Casimir bounds for Mn₁₀ as a triangulated polyhedron with 10 vertices

Sites 1, 3, 9 are Mn⁴⁺ (s = 3/2); sites 2, 5, 6, 7 are Mn²⁺ (s = 5/2); sites 4, 8, 10 are Mn³⁺ (s = 2). H = Σ J Sᵢ·Sⱼ over 24 bonds (model values, cm⁻¹):
J = 10 on 2–4, 2–8, 2–10, 4–5, 4–6, 4–8, 4–10, 5–8, 6–10, 7–8, 7–10, 8–10
J = −10 on 1–4, 1–10, 3–4, 3–8, 8–9, 9–10
J = 6 on 5–6, 5–7, 6–7
J = −4 on 1–2, 2–3, 2–9
Bound E₀, the lowest of its 1.0×10⁷ energies, by splitting H into solvable pieces.

Bounds, including those in the coupled state's steps, are rounded outwards (lower ones down, upper ones up). Gaps, the slack and its shares come from the printed numbers.

If H is a sum of pieces, E₀ is at least the sum of their lowest eigenvalues. S(A) sums the spins on the sites A, so S(A)² = Σ s(s+1) + 2Σ Sᵢ·Sⱼ. Two such spins of sizes a and b, coupled to c (written a ⊗ b → c), have S(A)·S(B) = [c(c+1) − a(a+1) − b(b+1)]/2. Images are under the 6 symmetries generated by (3 9)(4 10)(5 7) and (1 3)(5 6)(8 10).

Minimizing each bond, E₀ ≥ −3×4×(3/2)×(5/2) − 6×10×(3/2)×2 − 9×10×2×(5/2 + 1) − 3×10×2×(2 + 1) − 3×6×(5/2)×(5/2 + 1) = −1192.5. That would need S₄·S(2,5,6,8,10) = −3×7 − 2×6 = −33, below its minimum −25.

A star is a site with some of its neighbours. A linear program shares the couplings among stars:
  5 S₄·S(2,5,6,8,10) ≥ −5×2×(23/2 + 1) = −125; likewise S₈·S(2,4,5,7,10) and S₁₀·S(2,4,6,7,8)
  3 S₅·S(4,6,7,8) ≥ −3×(5/2)×(9 + 1) = −75; likewise S₆·S(4,5,7,10) and S₇·S(5,6,8,10)
  3 S₂·S(4,8,10) ≥ −3×(5/2)×(6 + 1) = −52.5
  2 S₄·S(2,5,6) ≥ −2×2×(15/2 + 1) = −34; likewise S₈·S(2,5,7) and S₁₀·S(2,6,7)
  −4 S₁·S₂ ≥ −4×(3/2)×(5/2) = −15; likewise S₂·S₃ and S₂·S₉
  −10 S₁·S₄ ≥ −10×(3/2)×2 = −30; likewise S₁·S₁₀, S₃·S₄, S₃·S₈, S₈·S₉ and S₉·S₁₀
Pairs in several pieces get their full J: 5 + 3 + 2 = 10 on 2–4, 4–5; 2×5 = 10 on 4–8; 2×3 = 6 on 5–6 (and pairs equivalent by symmetry). So E₀ ≥ −3×125 − 3×75 − 52.5 − 3×34 − 3×15 − 6×30 = −979.5. No weights do better: ⟨Sᵢ·Sⱼ⟩ = 3.75 on 1–2, 2–3, 2–9; 3 on 1–4, 1–10, 3–4, 3–8, 8–9, 9–10; −35/6 on 2–4, 2–8, 2–10; −67/12 on 4–5, 4–6, 5–8, 6–10, 7–8, 7–10; −4 on 4–8, 4–10, 8–10; −83/12 on 5–6, 5–7, 6–7 obeys all such inequalities at this energy. But it makes S(2,4,8,10)² = 26.75 + 2×(−3×35/6 − 3×4) = −32.25, below its minimum 0.75.

Adding triangles and tetrahedra:
  4 S(2,4,8,10)² ≥ 4×(1/2)×(3/2) = 3
  2 S₄·S(2,5,6) ≥ −2×2×(15/2 + 1) = −34; likewise S₈·S(2,5,7) and S₁₀·S(2,6,7)
  3 S(4,5,6)² ≥ 0; likewise S(5,7,8)² and S(6,7,10)²
  S(4,5,8)² ≥ (1/2)×(3/2) = 0.75; likewise S(4,6,10)² and S(7,8,10)²
  −4 S₁·S₂ ≥ −4×(3/2)×(5/2) = −15; likewise S₂·S₃ and S₂·S₉
  −10 S₁·S₄ ≥ −10×(3/2)×2 = −30; likewise S₁·S₁₀, S₃·S₄, S₃·S₈, S₈·S₉ and S₉·S₁₀
Pairs in several pieces get their full J: 8 + 2 = 10 on 2–4, 4–8; 6 + 2×2 = 10 on 4–5 (and pairs equivalent by symmetry). Subtract the squares' s(s+1) terms, 25×8.75 + 27×6 = 380.75. So E₀ ≥ 3 − 3×34 + 3×0.75 − 3×15 − 6×30 − 380.75 = −702.5. Bicliques such as S(2,4)·S(1,3,8,10) gain nothing.

S(A)², S(B)² and S(A)·S(B) commute, so mixed pieces are solvable too, bonded or not:
  −S(1,3,9)·S(4…8,10) + (1/10) S(1,3,9)² + (3/2) S(4…8,10)² is least at 5/2 ⊗ 1/2 → 3: −(5/4) + (1/10)×(35/4) + (3/2)×(3/4) = 3/4
  −(27/20) S₁·S(3,4,5,7,9,10) + (1/4) S(3,4,5,7,9,10)² is least at 3/2 ⊗ 4 → 11/2: −(27/20)×6 + (1/4)×20 = −31/10 [3 images]
  −4 S(1,3,9)·S(2,4,8,10) + S(1,3,9)² + (101/40) S(2,4,8,10)² is least at 9/2 ⊗ 7/2 → 8: −4×(63/4) + (99/4) + (101/40)×(63/4) = 243/160
  −(3/10) S₁·S(4,5,7,8,10) + (1/10) S(4,5,7,8,10)² is least at 3/2 ⊗ 2 → 7/2: −(3/10)×3 + (1/10)×6 = −3/10 [3 images]
  (59/20) S₄·S(2,5,6,8,10) + (1/2) S(2,5,6,8,10)² is least at 2 ⊗ 11/2 → 7/2: (59/20)×(−13) + (1/2)×(143/4) = −819/40 [3 images]
  −2 S₂·S(5,6,7) + (13/20) S(5,6,7)² is least at 5/2 ⊗ 7/2 → 6: −2×(35/4) + (13/20)×(63/4) = −581/80
  −(16/5) S₄·S(1,7,8) + (43/40) S(1,7,8)² is least at 2 ⊗ 2 → 4: −(16/5)×4 + (43/40)×6 = −127/20 [6 images]
  −(13/20) S₁·S(4,10) + (7/40) S(4,10)² is least at 3/2 ⊗ 2 → 7/2: −(13/20)×3 + (7/40)×6 = −9/10 [3 images]
Pairs in several pieces get their full J: 2 + 1/2 + 1/5 − 2×27/20 = 0 on 1–3; 1/2 − 3/10 − 13/20 − 1 − 27/20 − 16/5 − 4 = −10 on 1–4; 43/20 + 1/2 − 3/10 − 1 − 27/20 = 0 on 1–5; 2×1/2 − 1 = 0 on 1–6; 2×43/20 + 2×1/2 − 3/10 − 1 − 4 = 0 on 1–8; 101/20 + 59/20 + 2×1 = 10 on 2–4; 2×1 − 2 = 0 on 2–5; 3 + 59/20 + 43/20 + 1 + 1/2 + 2×1/5 = 10 on 4–5; 3 + 2×1 + 2×1/2 + 2×1/5 − 2×16/5 = 0 on 4–7; 101/20 + 3 + 2×59/20 + 1 + 1/2 + 7/20 + 3×1/5 − 2×16/5 = 10 on 4–8; 3 + 13/10 + 1 + 1/2 + 1/5 = 6 on 5–6 (and pairs equivalent by symmetry). Subtract the squares' s(s+1) terms, (45/4)×(15/4) + (999/40)×6 + (881/40)×(35/4) = 61561/160. So E₀ ≥ 3/4 − 3×31/10 + 243/160 − 3×3/10 − 3×819/40 − 581/80 − 6×127/20 − 3×9/10 − 61561/160 = −20087/40.

Any state's mean energy bounds E₀ from above. A collinear state with 2, 5, 6, 7 down frustrates 1–2, 2–3, 2–9, 4–8, 4–10, 5–6, 5–7, 6–7, 8–10 and gives −9×50 − 6×30 + 3×15 + 3×37.5 + 3×40 = −352.5. In a coupled state Sᵢ acts as gᵢS(A) (projection theorem), with g = 1 at first. Joining A to B adds the energy K times the product S(A)·S(B), where K = Σ J gᵢgⱼ over the bonds between them:
  Align S(1,3,4) to 5: g = 3/10 for s = 3/2 and 2/5 for s = 2, inner bonds −2×10×3 = −60.
  Align S(5,6) to 5: g = 1/2, inner bonds 6×6.25 = 37.5.
  Align S(8,9,10) to 11/2: g = 3/11 for s = 3/2 and 4/11 for s = 2, inner bonds −2×10×3 + 10×4 = −20.
  S₂ with S(8,9,10), 5/2 ⊗ 11/2 → 3: product (12 − 8.75 − 35.75)/2 = −16.25, K = 2×10×(4/11) − 4×(3/11) = 68/11, energy −1105/11; g scales by (8.75 − 16.25)/12 = −5/8 and 13/8.
  S(2,8,9,10) with S₇, 3 ⊗ 5/2 → 5/2: product (8.75 − 12 − 8.75)/2 = −6, K = 2×10×(13/22) = 130/11, energy −780/11; g scales by (12 − 6)/8.75 = 24/35 and 11/35.
  S(1,3,4) with S(2,7,8,9,10), 5 ⊗ 5/2 → 15/2: product (63.75 − 30 − 8.75)/2 = 12.5, K = −2×4×(−3/7)×(3/10) − 2×10×(3/10)×(156/385) + 10×(−3/7)×(2/5) + 2×10×(2/5)×(156/385) = 48/385, energy 120/77; g scales by (30 + 12.5)/63.75 = 2/3 and 1/3.
  S(1,2,3,4,7,8,9,10) with S(5,6), 15/2 ⊗ 5 → 5/2: product (8.75 − 63.75 − 30)/2 = −42.5, K = 2×10×(4/15)×(1/2) + 2×6×(11/105)×(1/2) + 2×10×(52/385)×(1/2) = 5366/1155, energy < −197.45.
So E₀ ≤ −60 + 37.5 − 20 − 1105/11 − 780/11 + 120/77 − 197.45 < −409.75, with S = 5/2.

method | certified E₀ | relative gap to −445.65
24 bonds | ≥ −1192.50 | 168%
+ 462 stars | ≥ −979.50 | 120%
+ 24 triangles and tetrahedra | ≥ −702.50 | 58%
+ 93 bicliques | ≥ −702.50 | 58%
21 pieces as above | ≥ −502.18 | 13%
best mixed pieces found (0.6 s) | ≥ −500.05 | 12%
SDP, ⟨O†O⟩ ≥ 0 for O linear in the spins (12 moments, <0.1 s) | ≥ −581.91 | 31%
SDP, O quadratic (216 moments, 0.2 s) | ≥ −462.62 | 3.8%
collinear | ≤ −352.50 | 21%
coupled | ≤ −409.75 | 8.1%
matrix-product state (80 multiplets kept, S = 3/2, 7 s) | ≤ −445.65 | 0

Uncertified ⟨Sᵢ·Sⱼ⟩, averaged over images, in the matrix-product state (coupled state in brackets): −3.00 (−2.55) on 1–2, 2.27 (2.51) on 1–4, −4.16 (−4.65) on 2–4, −3.89 (−4.03) on 4–5, 0.99 (2.68) on 4–8, −0.97 (0.60) on 5–6. The last split's slack, −445.65 + 502.175 = 56.525, divides among its pieces by how far their means in that state (from unrounded correlations) exceed their minima:
piece | mean | minimum | share with images
−3.2 S₄·S(1,7,8) + 1.075 S(1,7,8)² | −3.55 | −6.35 | 30%
−4 S(1,3,9)·S(2,4,8,10) + S(1,3,9)² + 2.525 S(2,4,8,10)² | 14.4 | 243/160 | 23%
−S(1,3,9)·S(4…8,10) + 0.1 S(1,3,9)² + 1.5 S(4…8,10)² | 10.7 | 0.75 | 18%
2.95 S₄·S(2,5,6,8,10) + 0.5 S(2,5,6,8,10)² | −17.65 | −20.475 | 15%
−1.35 S₁·S(3,4,5,7,9,10) + 0.25 S(3,4,5,7,9,10)² | −2.0 | −3.1 | 6%
−2 S₂·S(5,6,7) + 0.65 S(5,6,7)² | −5.1 | −7.2625 | 4%
−0.3 S₁·S(4,5,7,8,10) + 0.1 S(4,5,7,8,10)² | 0.24 | −0.3 | 3%
−0.65 S₁·S(4,10) + 0.175 S(4,10)² | −0.50 | −0.9 | 2%
Rounding makes the shares total 101%.